How strongly can an electron–hole liquid bind?

Electrons of charge −1 and mass 1 neutralize holes of charge 1 and principal masses 50, 50 and 150, in three dimensions, with Coulomb forces, in Hartree units. Both are fermions, whose numbers of flavours (spins and valleys, electrons first) are (1, 4), (2, 1), (2, 4), (2, 8) or (4, 1). We bound e, the least energy per hole over all numbers of particles.

The ratios of lower to upper bounds come from the printed numbers, and are rounded up.

Freeze one species, and let the other, with ν flavours and density ρ, move among them. By the Lieb–Thirring inequality its kinetic energy is at least K∫ρ^(5/3), with K = 0.3(6π²/(1.456ν))^(2/3)/m, where the geometric mean mass m is 1 for electrons and 72.12 for holes. Each step is rounded to the safe side.

Baxter's inequality bounds the whole Coulomb energy by −pΣ1/Dᵢ, Dᵢ being a moving particle's distance to the nearest frozen one, and p = 3. Add and subtract μ for each moving particle. Minimizing over ρ, the well (p/r − μ)₊ around each frozen particle costs at most w/√μ, with w = (π²/2)(0.6/K)^(3/2)p³. So e ≥ −μ − w/√μ.

Flavours | (1, 4) | (2, 1) | (2, 4) | (2, 8) | (4, 1)
electrons move: K | 3.547 | 2.235 | 2.235 | 2.235 | 1.408
w | 9.270 | 18.54 | 18.54 | 18.54 | 37.07
best μ | 2.78 | 4.41 | 4.41 | 4.41 | 7.00
e ≥ | −8.34 | −13.3 | −13.3 | −13.3 | −21.1
holes move: K | 0.01952 | 0.04919 | 0.01952 | 0.01229 | 0.04919
w | 22707 | 5677 | 22707 | 45450 | 5677
best μ | 505 | 200 | 505 | 802 | 200
e ≥ | −1516 | −602 | −1516 | −2407 | −602

Thomas–Fermi theory keeps the screening. By Teller's theorem its molecules lie above their separate atoms. For an atom of charge z, any screened potential zχ(br)/r with χ(0) = 1 gives E ≥ −1.6π(0.6/K)^(3/2)z^(5/2)I/√b − z²bJ/2, with I = ∫χ^(5/2)dy/√y and J = ∫χ′²dy. The best b turns that into −cz^(7/3)/K.

χ(y) | I, a Beta function | J | c ≤
(1 − y)³, cut at 1 | B(1/2, 17/2) = 0.6169 | 9/5 | 2.329
(1 − y)⁵, cut at 1 | B(1/2, 27/2) = 0.4869 | 25/9 | 2.298
(1 + y)^(−11/2) | B(1/2, 53/4) = 0.4915 | 121/48 | 2.239
(1 + y)^(−6) | B(1/2, 29/2) = 0.4695 | 36/13 | 2.241

By the Lieb–Oxford inequality, exchange and correlation gain at most 1.64∫ρ^(4/3). A share x of the kinetic energy caps that at 1.64²/(4xK) for each moving particle. So e ≥ −a/(1 − x) − s/x, which at best is −(√a + √s)², with the atoms' a = 2.239/K and s = 0.6724/K. Finally, split H = (T₁ + θV) + (T₂ + (1 − θ)V) to use both kinetic energies. Bounds −A and −B go with the coupling's square, so e ≥ −θ²A − (1 − θ)²B, or −AB/(A + B) at best.

Flavours | (1, 4) | (2, 1) | (2, 4) | (2, 8) | (4, 1)
electrons move: a | 0.6313 | 1.002 | 1.002 | 1.002 | 1.591
s | 0.1896 | 0.3009 | 0.3009 | 0.3009 | 0.4776
e ≥ | −1.52 | −2.41 | −2.41 | −2.41 | −3.82
holes move: a | 114.8 | 45.52 | 114.8 | 182.2 | 45.52
s | 34.45 | 13.67 | 34.45 | 54.72 | 13.67
e ≥ | −276 | −110 | −276 | −437 | −110
electrons' θ, by Teller | 0.995 | 0.98 | 0.991 | 0.995 | 0.97
e ≥, both, by Baxter | −8.30 | −13.1 | −13.2 | −13.3 | −20.4
e ≥, both, by Teller | −1.52 | −2.36 | −2.39 | −2.40 | −3.70

From above, distant excitons with a spherical 1s orbital and the direction-averaged reduced mass 450/457 give e ≤ −0.4923. Fermi seas at hole density n give tn^(2/3) − un^(1/3), or −u²/(4t) at best.

Flavours | (1, 4) | (2, 1) | (2, 4) | (2, 8) | (4, 1)
t, kinetic | 4.583 | 2.935 | 2.897 | 2.888 | 1.872
u, exchange | 1.501 | 1.645 | 1.309 | 1.191 | 1.492
e ≤, seas | −0.122 | −0.230 | −0.147 | −0.122 | −0.297
best lower/best upper | 3.09 | 4.80 | 4.86 | 4.88 | 7.52

So the matter is stable, and its binding is known to within a factor that runs from 3.09 to 7.52.